An electron in a ring with a magnetic field and a Robin wall: local-energy bounds

In effective atomic units, H = ½(−i∇ + A)² acts in the 2D continuum region 1 < r < 2, with ψ = 0 at r = 1 and ∂ψ/∂r = −ψ at r = 2. The vector potential A_φ = r describes a uniform field B = 2. States go as e^(imφ). Bound E, the second level with m = −2, from both sides. Levels are counted within that sector.

Bounds, including intermediate ones, are rounded outwards (lower ones down, upper ones up). Gaps and shortfalls come from the printed numbers.

Here ½(m/r + A_φ)² = 2/r² − 2 + ½r². Since −2 + ½r² ≥ −1.5, and the second level without it is at least 12.72, E ≥ 11.22.

Put r = 1 + x and write the radial function as f(x). On 0 < x < 1,
  Hf = [−(1 + 2x + x²)f″ − (1 + x)f′ + (1 − 4x + 2x² + 4x³ + x⁴)f]/(2 + 4x + 2x²).
The boundary conditions are f(0) = 0 and f′(1) = −f(1). Any such f with one simple node and a bounded local energy e = Hf/f is the second eigenfunction of H − e, with eigenvalue 0, so E lies between the extremes of e. The node is put at x = 2/3. For e to stay finite, f needs f″(0) = −f′(0) and f″(2/3) = −(3/5)f′(2/3).

Degree 5 allows:
  f = x(2 − 3x)(15 + 15x − 43x² + 17x³) = 30x − 15x² − 131x³ + 163x⁴ − 51x⁵,
  f′ = 30 − 30x − 393x² + 652x³ − 255x⁴,
  f″ = −30 − 786x + 1956x² − 1020x³,
  (2 + 4x + 2x²)·Hf = 876x − 66x² − 2376x³ + 464x⁴ + 280x⁵ − 9x⁶ + 419x⁷ − 41x⁸ − 51x⁹,
  e = (438 + 624x − 252x² − 146x³ − 79x⁴ − 123x⁵ + 25x⁶ + 17x⁷)/(30 + 90x + 4x² − 108x³ − 18x⁴ + 34x⁵).
Expand both polynomials in x^j(1 − x)^(7 − j):
j | numerator | denominator | ratio
0 | 438 | 30 | 14.60
1 | 3690 | 300 | 12.30
2 | 12690 | 1174 | 10.81
3 | 23284 | 2312 | 10.07
4 | 24627 | 2440 | 10.09
5 | 14802 | 1352 | 10.95
6 | 4508 | 352 | 12.81
7 | 504 | 32 | 15.75
The denominators are positive, so f has no other zero and e is a weighted mean of the ratios. Rows 3 and 7 prove 10.07 ≤ E ≤ 15.75.

The next level in the sector is Δ ≈ 19.7 higher. Polynomials that share a numerical solution's node, near x = 0.6423, are fitted to flatten e about its energy. Checked exactly, they give:
degree | lower | upper | gap/Δ | seconds
7 | 11.84 | 12.04 | 0.010 | 0.01
9 | 11.9408 | 11.9441 | 1.7e-4 | 0.02
11 | 11.942394 | 11.942459 | 3.3e-6 | 0.04
13 | 11.9424248 | 11.9424267 | 9.6e-8 | 0.04

At E ≈ 11.94 the eigenfunction's series begins x − 0.5x² − 3.48x³ + 1.16x⁴ + 4.13x⁵, and f/30 begins x − 0.5x² − 4.37x³ + 5.43x⁴ − 1.7x⁵. The printed f of degree 5 has ⟨r⟩ ≈ 1.509, against 1.539 for the eigenfunction (both uncertified). Its bounds are 0.29 Δ apart, while its mean energy is only 0.0034 Δ below E (from unrounded values). With the node held at 2/3, the fit of degree 13 gives only 10.7 ≤ E ≤ 14.2, a gap of 0.18 Δ. The comparison bound falls short of the best upper bound by 0.037 Δ (potential's minimum).

Local-energy bounds on the same level as the outer wall moves:
outer wall's r | lower | upper
1.7 | 23.677 | 23.678
1.9 | 14.578 | 14.579
2 | 11.942 | 11.943
2.3 | 7.431 | 7.432